Is there a bond in the 2pσu state of an electron and the charges 1.5 and 1.5?

An electron in ℝ³ has H = −½Δ − 1.5/r_A − 1.5/r_B in atomic units, with A and B fixed R apart. In ξ = (r_A+r_B)/R and η = (r_B−r_A)/R, the level that becomes 2p in the united atom, 2pσu, has axial angular momentum m = 0, no node in ξ and one node in η. With its energy E(R), does W = E + 2.25/R have a well, or dip under its limit at infinite R?

Bounds are rounded outwards (lower ones down, upper ones up), with R²E rounded down and distances after "good to" up. The percentage and the limit on t come from the printed numbers, and are rounded down.

At large R, 2pσu becomes the antisymmetric pair of n = 1 parabolic states with n₁ = 0, n₂ = 0, at −9/8. There W ≈ −9/8 + 3/(4R) (uncertified), which repels at long range through the charges 1.5 and 0.5 of the fragments.

With E = −2p²/R², 2r_Ar_B(H−E) is the sum of X = −∂(ξ²−1)∂ + p²(ξ²−1) − 3Rξ on ξ > 1 and Y = −∂(1−η²)∂ + p²(1−η²) on |η| < 1. X's lowest eigenvalue α and Y's second β grow with p and cancel at the level, so 2pσu lies above a trial energy exactly when α + β > 0 there. On Laguerre and Legendre series, X and Y are diagonal plus a sum of squares. Dropping the squares beyond a cut gives exact floors under α and β, and zeroing the coefficients beyond it gives ceilings. At R = 5.39, cuts at N Laguerre and L Legendre terms of the right parity give:
N | L | W ≥ | W ≤ | above −9/8?
2 | 2 | −1.206 | −0.967 | undecided
2 | 3 | −0.987 | −0.982 | yes
2 | 4 | −0.984 | −0.982 | yes

By the virial theorem the product RE falls as R grows, with slope −⟨−½Δ⟩. So a floor under E at R keeps W ≥ −9/8 inwards as far as (RE + 2.25)/(−9/8). From R = 8:
E(8) ≥ −1.313, so RW ≥ 8×(−1.313) + 2.25 = −8.254, good to 7.34.
E(7.34) ≥ −1.33, so RW ≥ 7.34×(−1.33) + 2.25 = −7.5122, good to 6.68.
E(6.68) ≥ −1.35, so RW ≥ 6.68×(−1.35) + 2.25 = −6.768, good to 6.02.
E(6.02) ≥ −1.38, so RW ≥ 6.02×(−1.38) + 2.25 = −6.0576, good to 5.39.
E(5.39) ≥ −1.41, so RW ≥ 5.39×(−1.41) + 2.25 = −5.3499, good to 4.76.
E(4.76) ≥ −1.44, so RW ≥ 4.76×(−1.44) + 2.25 = −4.6044, good to 4.1.
E(4.1) ≥ −1.48, so RW ≥ 4.1×(−1.48) + 2.25 = −3.818, good to 3.4.
E(3.4) ≥ −1.52, so RW ≥ 3.4×(−1.52) + 2.25 = −2.918, good to 2.6.
E(2.6) ≥ −1.57, so RW ≥ 2.6×(−1.57) + 2.25 = −1.832, good to 1.63.
E(1.63) ≥ −1.56, so RW ≥ 1.63×(−1.56) + 2.25 = −0.2928, good to 0.3.
E(0.3) ≥ −1.16, so RW ≥ 0.3×(−1.16) + 2.25 = 1.902, which isn't negative.
These 11 steps (80 ms) prove W ≥ −9/8 for all R ≤ 8. They exclude neither a well above −9/8 nor one beyond 8. The 0.75/R alone would allow steps of 0.75/(9/8) ≈ 0.667; the first is 0.66, and the shortest but the last 0.63.

As the lowest level of its symmetry, 2pσu also has a concave R²E, since in lengths scaled by R it is the minimum of expectation values that are linear in R. So its chords are floors, and 4 of them (with coefficients shown rounded) do the same work:
0 to 1: R²E from 0 to −1.403, so W ≥ 0.847/R ≥ 0.8470
1 to 2: R²E from −1.403 to −6.32, so W ≥ 3.514/R² − 2.667/R ≥ −0.4550
2 to 4: R²E from −6.32 to −23.67, so W ≥ 11.03/R² − 6.425/R ≥ −0.9357
4 to 8: R²E from −23.67 to −84.01, so W ≥ 36.67/R² − 12.835/R ≥ −1.1232

At R = 5.39, E ≤ −1.4004 lies at least 0.275 under −9/8, which is at least 65.8% of the repulsion 2.25/5.39. Multiplying both charges by t and dividing R by t multiplies E by t² and the repulsion by t³, so 2pσu would dip under its limit for t < 0.658.